The Lipkin–Meshkov–Glick model with 40 fermions: bounds from sums of squares

40 fermions occupy two 40-fold levels a distance 40 apart, in the multiplet of largest quasi-spin. They have the pair-scattering term −(S₊² + S₋²)/2 and an exchange term −(S_x² + S_y²). On the 41 states of S = 20, with [S_x, S_y] = iS_z,
H = −2 S_x² + 40 S_z.
Bound the lowest eigenvalue E.

Bounds are rounded outwards (lower ones down, upper ones up). Gaps and percentages come from the printed numbers, unless stated otherwise.

A coherent state along the unit vector n has ⟨S_x²⟩ = 390 n_x² + 10, so ⟨H⟩ = −780 n_x² + 800 n_z − 20. At n = (√0.736831, 0, −0.513), E ≤ −1005.128. At the unrounded minimum the curvatures of ⟨H⟩/S are 57.487 and 78.000, so harmonic fluctuations would lower its −1005.1282 by (√78.000 − √57.487)²/4, to −1005.5187 (uncertified). With m the projection on the unrounded best n, the states m = 19 and 18 lie 67.7 and 133 above m = 20, and |⟨20|H|18⟩| ≈ 7.34. Mixing m ≥ 18 gives E ≤ −1005.5350, m ≥ 16 gives E ≤ −1005.5469 and m ≥ 12 gives E ≤ −1005.5475.

Berezin–Lieb. H is an integral over coherent-state projectors, which resolve the identity, of a function found by S_x → 21 n_x and S_x² → 21·21.5 n_x² − 10.5. So E is at least that function's minimum on the sphere. The function is −903 n_x² + 840 n_z + 21. Adding 903 (n² − 1) and completing squares, E ≥ 21 − 903 − 420²/903 ≥ −1077.349.

Real squares. Adding 2 times the Casimir S_x² + S_y² + S_z² = 420 gives H + 840 = 2 S_y² + 2 S_z² + 40 S_z. Completing each square, E ≥ −840 − 20²/2 ≥ −1040.000. Equality would need the sharp values S_y = 0 and S_z = −10, against ΔS_x ΔS_y ≥ |⟨S_z⟩|/2 = 5.

Complex squares are positive too, and bring in the commutators:
A = 0.0005 S_x − 0.031 iS_y, A†A = 0.00000025 S_x² + 0.000961 S_y² + 0.0000155 S_z,
B = 2.0005 S_z + 19.9845, B†B = 4.00200025 S_z² + 79.9579845 S_z + 399.38024025.
With 2.0005 times the Casimir,
H + 840.21 = 0.0005 S_x² + 2.0005 S_y² + 2.0005 S_z² + 40 S_z = A†A/0.0005 + B†B/2.0005 + r S_y² − 19.9845²/2.0005,
where r = 2.0005 − 0.031²/0.0005 ≈ 0.079 > 0. So E ≥ −840.21 − 19.9845²/2.0005 ≥ −1039.851.

Diagonalization gives E ≤ −1005.547506, which is about 0.419 below the best coherent state's −1005.1282. Gaps are shares of that 0.419. The ground state's unrounded moments give ⟨A†A/0.0005⟩ ≈ 16, ⟨B†B/2.0005⟩ ≈ 17 and ⟨r S_y²⟩ ≈ 0.67. The harmonic estimate is too high by 6.9%. The best sums of squares of polynomials of degree d in the spin give these bounds, beside the (uncertified) moments of their dual solutions. Each row has its own certificate, which isn't printed, so d = 1 can beat the rounded squares above.
d | operators | E ≥ | gap | ⟨S_x²⟩ | ⟨S_y²⟩ | ⟨S_z²⟩ | ⟨S_z⟩ | time
1 | 4 | −1039.843922 | 8185% | 320.13 | 0.08 | 99.80 | −9.99 | 20 ms
2 | 9 | −1005.690183 | 34% | 296.45 | 8.19 | 115.37 | −10.32 | 50 ms
3 | 16 | −1005.549349 | 0.44% | 296.72 | 8.51 | 114.77 | −10.30 | 0.2 s
4 | 25 | −1005.547577 | 0.017% | 296.73 | 8.52 | 114.76 | −10.30 | 0.4 s
exact | – | −1005.547507 | – | 296.73 | 8.52 | 114.76 | −10.30 | –

For other spins, with the linear terms multiplied by S/20, the energy, that scale and each method's gap are below. The row S = 20 uses the figures above, and the others unrounded ones.
S | E ≤ | scale | Berezin–Lieb | real squares | d = 1 | d = 2
5 | −64.255 | 0.366 | 5264% | 2251% | 2215% | 28%
10 | −252.886 | 0.255 | 14499% | 6717% | 6660% | 68%
20 | −1005.547 | 0.419 | 17136% | 8223% | 8185% | 34%
40 | −4010.901 | 0.775 | 18259% | 8919% | 8898% | 16%
80 | −16021.616 | 1.49 | 18829% | 9281% | 9270% | 8.0%